Three lower bounds compared for a well between two plateaus

(a) A particle on the line has H = −d²/dx² + V with V = 12 tanh⁴x − 4 tanh x (ħ²/2m = 1). E₀ is its lowest energy. Bound E₀ by a solvable potential, by a factorization and by Temple's inequality.
(b) As in (a), with V = 60 tanh⁴x − 4 tanh x.

Bounds are rounded outwards (lower ones down, upper ones up), and energy variances are rounded up. Gaps, percentages and ratios of misses come from the rounded numbers as printed.

(a) Put t = tanh x ∈ (−1, 1), so that t′ = 1 − t² and V = 12t⁴ − 4t, which tends to 16 on the left and 8 on the right.

The Rosen–Morse potential V₀ = 6t² − 4t has levels eₙ = 6 − (2 − n)² − 4/(2 − n)² while 2 − n > √2, and a continuum from 2. Since
  V − V₀ + 3/4 = 12t⁴ − 6t² + 3/4 = 12(t² − 1/4)² ≥ 0
min–max gives E₀ ≥ 1 − 3/4 = 1/4.

For real W(x), integrating ‖ψ′ + Wψ‖² by parts gives H = A†A + U, with A = d/dx + W and U = V + W′ − W². As A†A ≥ 0, E₀ ≥ inf U, and a number lies under U if the difference can be written with no negative term. With W = kt³ + bt + a, U = −k²t⁶ + (−2bk − 3k + 12)t⁴ − 2akt³ + (−b² − b + 3k)t² − (2ab + 4)t + b − a², and inf U is largest near a = −0.831, b = 1.96 and k = 1.12. For W = 5t³/4 + 15t/8 − 3/4,
  W′ = −15t⁴/4 + 15t²/8 + 15/8 and W² = 25t⁶/16 + 75t⁴/16 − 15t³/8 + 225t²/64 − 45t/16 + 9/16
  U = −25t⁶/16 + 57t⁴/16 + 15t³/8 − 105t²/64 − 19t/16 + 21/16
  U − 371/512 = (t − 1/2)²[(t + 1)[(t + 2/3)²(25/12 − 25t/16) + (59t/192 + 2315/1728)] + 11/128] + 17t²/256 ≥ 0
so E₀ ≥ 371/512 > 0.724.

Let E₁ be the bottom of the rest of the spectrum. The Rosen–Morse potential V₀ = 12t² − 4t has levels eₙ = 12 − (3 − n)² − 4/(3 − n)² while 3 − n > √2, and a continuum from 8. Since
  V − V₀ + 3 = 12t⁴ − 12t² + 3 = 12(t² − 1/2)² ≥ 0
min–max gives E₁ ≥ 7 − 3 = 4. If E₁ ≥ ρ, then (H − E₀)(H − ρ) ≥ 0, so a state of mean energy η < ρ and variance σ² gives Temple's bounds η − σ²/(ρ − η) ≤ E₀ ≤ η.

For ψ = φ = e^x·sech³x, (H − 2)ψ = (12t⁴ − 12t² + 2t)φ. Averaging over the normalized φ², (n + 6)⟨tⁿ⁺¹⟩ = n⟨tⁿ⁻¹⟩ + 2⟨tⁿ⟩, so ⟨t⟩ = 1/3, ⟨t²⟩ = 5/21, ⟨t³⟩ = 1/7, ⟨t⁴⟩ = 1/9, ⟨t⁵⟩ = 5/63, ⟨t⁶⟩ = 5/77 and ⟨t⁸⟩ = 5/117. Then
  (ψ, (H − 2)ψ) = ⟨12t⁴ − 12t² + 2t⟩ = 4/3 − 20/7 + 2/3 = −6/7
  ‖(H − 2)ψ‖² = ⟨144t⁸ − 288t⁶ + 48t⁵ + 144t⁴ − 48t³ + 4t²⟩ = 80/13 − 1440/77 + 80/21 + 16 − 48/7 + 20/21 = 4076/3003
so η = 2 − 6/7 = 8/7 and σ² = 4076/3003 − (6/7)² < 0.623. Thus E₀ ≥ 8/7 − 0.623/(4 − 8/7) > 0.924.

So 0.924 ≤ E₀ ≤ 1.143, a gap of 9.1% of the zero-point energy (2.41). Numerically (uncertified) E₀ ≈ 1.0968. On the same scale the lower bounds 0.250, 0.724 and 0.924 miss it by 35%, 15% and 7.2%, and the upper by 1.9%. Here Temple's inequality comes 0.3728/0.1728 ≈ 2.2 times closer than the factorization.

(b) Put t = tanh x ∈ (−1, 1), so that t′ = 1 − t² and V = 60t⁴ − 4t, which tends to 64 on the left and 56 on the right.

The Rosen–Morse potential V₀ = 20t² − 4t has levels eₙ = 20 − (4 − n)² − 4/(4 − n)² while 4 − n > √2, and a continuum from 16. Since
  V − V₀ + 5/3 = 60t⁴ − 20t² + 5/3 = 60(t² − 1/6)² ≥ 0
min–max gives E₀ ≥ 15/4 − 5/3 = 25/12.

With W = kt³ + bt + a, U = −k²t⁶ + (−2bk − 3k + 60)t⁴ − 2akt³ + (−b² − b + 3k)t² − (2ab + 4)t + b − a², and inf U is largest near a = −0.500, b = 3.52 and k = 3.79. For W = 15t³/4 + 7t/2 − 1/2,
  W′ = −45t⁴/4 + 31t²/4 + 7/2 and W² = 225t⁶/16 + 105t⁴/4 − 15t³/4 + 49t²/4 − 7t/2 + 1/4
  U = −225t⁶/16 + 45t⁴/2 + 15t³/4 − 9t²/2 − t/2 + 13/4
  U − 74/25 = (t − 3/10)²[(t + 2/5)²[(t + 1)(135/8 − 225t/16) + 85/64] + (1/2)(t + 23/32)² + 227/10240] + t²/16 + (337/128000 − t/32000) ≥ 0
so E₀ ≥ 74/25 = 2.96.

The Rosen–Morse potential V₀ = 30t² − 4t has levels eₙ = 30 − (5 − n)² − 4/(5 − n)² while 5 − n > √2, and a continuum from 26. Since
  V − V₀ + 15/4 = 60t⁴ − 30t² + 15/4 = 60(t² − 1/4)² ≥ 0
min–max gives E₁ ≥ 55/4 − 15/4 = 10.

For ψ = φ = e^(x/2) sech⁵x, (H − 19/4)ψ = (60t⁴ − 30t² + t)φ. Averaging over the normalized φ², (n + 10)⟨tⁿ⁺¹⟩ = n⟨tⁿ⁻¹⟩ + ⟨tⁿ⟩, so ⟨t⟩ = 1/10, ⟨t²⟩ = 1/10, ⟨t³⟩ = 1/40, ⟨t⁴⟩ = 1/40, ⟨t⁵⟩ = 1/112, ⟨t⁶⟩ = 1/112 and ⟨t⁸⟩ = 1/256. Then
  (ψ, (H − 19/4)ψ) = ⟨60t⁴ − 30t² + t⟩ = 3/2 − 3 + 1/10 = −7/5
  ‖(H − 19/4)ψ‖² = ⟨3600t⁸ − 3600t⁶ + 120t⁵ + 900t⁴ − 60t³ + t²⟩ = 225/16 − 225/7 + 15/14 + 45/2 − 3/2 + 1/10 = 2291/560
so η = 19/4 − 7/5 = 67/20 and σ² = 2291/560 − (7/5)² = 5967/2800. Thus E₀ ≥ 67/20 − (5967/2800)/(10 − 67/20) = 5641/1862 > 3.02.

So 3.02 ≤ E₀ ≤ 3.35, a gap of 8.1% of the zero-point energy (4.05). Numerically (uncertified) E₀ ≈ 3.284. On the same scale the lower bounds 2.08, 2.96 and 3.02 miss it by 30%, 8.0% and 6.5%, and the upper by 1.6%. Here Temple's inequality comes 0.324/0.264 ≈ 1.2 times closer than the factorization.